The equation of state of the Kondo lattice model on the diamond chain with flux π

Spin-½ electrons move on an infinite one-dimensional lattice with sites A, B and C in each cell. Each site i also has a localized spin ½, labelled i′. Each cell's bonds, with the far end's cell offset in brackets, are A–B, A–C, B–A(1), with t = 1; C–A(1), with t = −1. Coordination numbers are 4 for A, and 2 for B and C.

  H = −Σ_bonds t T_ij + Σ_sites J_K S_i·S_i′,

with T_ij = Σ_σ (c†_iσ c_jσ + h.c.), n_i = n_i↑ + n_i↓ and S_i the spin at i. Here J_K = 1.5. Let e(n) be the ground-state energy per site at n electrons per site. What do bounds on it prove about the chemical potential, the charge gap at n = 1 and phase separation?

Bounds are rounded outwards (lower ones down, upper ones up), the lines' intercepts down and trial values Φ up. Percentages come from the printed numbers.

Lower bounds come from Anderson's argument. In a symmetry-averaged state equivalent terms have equal means, so one cell of H − μ Σ n_i has the same mean as any cluster operator h with the same total coefficient for each type of term. That mean is at least the lowest level of h over all particle numbers. The equivalent sites are B ~ C. Symmetries may change signs of c, so within a type a hopping on a bond of opposite t counts with a minus sign. The coefficients are optimized on the sites A0 B0 A1, and then on A0 B0 C0 A1 B1, there with T_ij and S_i·S_j allowed on further pairs, in 4 s a point. Sites are named by position, so B1 is site B of cell 1. Upper bounds are from matrix-product states of bond dimension up to 56. The gap between the two is given relative to the energy that the upper bound gains over uncorrelated sites, filled at random so as to minimize just the on-site terms.

At n = 1, with sites numbered from 1 as listed, the coefficients on three sites round to
  h = −4(T_12 + T_23)/2 + 1.5(S_1·S_1′ + S_3·S_3′)/2 + 3 S_2·S_2′.
With 0, 1, 2, … electrons the lowest levels are about 0.00, −4.18, −5.97, −6.397, −5.97, −4.18, 0.00. The proved minimum gives e ≥ −6.3973/3 ≥ −2.133.

The table's other lower bounds, including all those on 5 sites, come from separate certificates that are not shown. Unless stated otherwise, what follows uses the better lower bound in each row. Each certificate holds at every density, as a line of slope μ below e(n).
n | lower bound, 3 sites | lower bound, 5 sites | upper bound | uncorrelated sites | gap | the better bound's line
1/6 | −0.599 | −0.490 | −0.475 | −0.188 | 5.2% | −0.011 − 2.875n
1/3 | −1.166 | −0.944 | −0.927 | −0.375 | 3.1% | −0.053 − 2.674n
1/2 | −1.542 | −1.316 | −1.215 | −0.563 | 15% | −0.399 − 1.835n
2/3 | −1.870 | −1.593 | −1.476 | −0.750 | 16% | −0.588 − 1.508n
5/6 | −2.032 | −1.790 | −1.633 | −0.938 | 23% | −1.112 − 0.814n
1 | −2.133 | −1.856 | −1.729 | −1.125 | 21% | −1.856
7/6 | −2.032 | −1.790 | −1.633 | −0.938 | 23% | −2.739 + 0.813n
Exactly, e(0) = 0 and e(2) = 0.

Since e is convex, its slopes on either side of n lie between those of any chords to a lower and a higher density. The best chords give:
  n = 1/6: μ ≥ (−0.490 − 0)/(1/6) ≥ −2.94 and μ ≤ (−0.927 + 0.490)/(1/6) ≤ −2.62
  n = 1/3: μ ≥ (−0.944 + 0.475)/(1/6) ≥ −2.82 and μ ≤ (−1.215 + 0.944)/(1/6) ≤ −1.62
  n = 1/2: μ ≥ (−1.316 + 0.927)/(1/6) ≥ −2.34 and μ ≤ (−1.476 + 1.316)/(1/6) ≤ −0.96
  n = 2/3: μ ≥ (−1.593 + 0.927)/(1/3) ≥ −2.00 and μ ≤ (−1.729 + 1.593)/(1/3) ≤ −0.40
  n = 5/6: μ ≥ (−1.790 + 1.215)/(1/3) ≥ −1.73 and μ ≤ (−1.729 + 1.790)/(1/6) ≤ 0.37
  n = 1: μ ≥ (−1.856 + 1.476)/(1/3) ≥ −1.14 and μ ≤ (−1.633 + 1.856)/(1/6) ≤ 1.34
  n = 7/6: μ ≥ (−1.790 + 1.729)/(1/6) ≥ −0.37 and μ ≤ (0 + 1.790)/(5/6) ≤ 2.15
The charge gap at n = 1, the jump of the slope, is at most 1.34 + 1.14 = 2.48. Chords cannot show that it is positive.

If two densities coexist, e is linear between them. That rules out these pairs, and any that enclose them:
  0 and 1/3: mixed with weights 1/2 and 1/2, they have energy at least −0.472, but e(1/6) ≤ −0.475;
  1/6 and 1/2: mixed with weights 1/2 and 1/2, they have energy at least −0.903, but e(1/3) ≤ −0.927;
  1/3 and 1: mixed with weights 1/2 and 1/2, they have energy at least −1.400, but e(2/3) ≤ −1.476;
  2/3 and 7/6: mixed with weights 1/3 and 2/3, they have energy at least −1.725, but e(1) ≤ −1.729;
  1 and 2: mixed with weights 5/6 and 1/6, they have energy at least −1.547, but e(7/6) ≤ −1.633.

At a given μ the density minimizes e − μn. A line a + sn and a trial value Φ of e − μn then require a + (s − μ)n ≤ Φ.
  At μ = −2.1 the state with n = 1/3 reaches −0.227, so n ≥ (−0.227 + 0.053)/(−2.674 + 2.1) ≥ 0.30 and n ≤ (−0.227 + 0.588)/(−1.508 + 2.1) ≤ 0.61.
  At μ = −1.4 the state with n = 2/3 reaches −0.542, so n ≥ (−0.542 + 0.053)/(−2.674 + 1.4) ≥ 0.38 and n ≤ (−0.542 + 1.856)/(0 + 1.4) ≤ 0.94.
  At μ = −0.7 the state with n = 5/6 reaches −1.049, so n ≥ (−1.049 + 0.399)/(−1.835 + 0.7) ≥ 0.57 and n ≤ (−1.049 + 2.739)/(0.813 + 0.7) ≤ 1.12.
  At μ = 0.1 the state with n = 1 reaches −1.829, so n ≥ (−1.829 + 1.112)/(−0.814 − 0.1) ≥ 0.78 and n ≤ (−1.829 + 2.739)/(0.813 − 0.1) ≤ 1.28.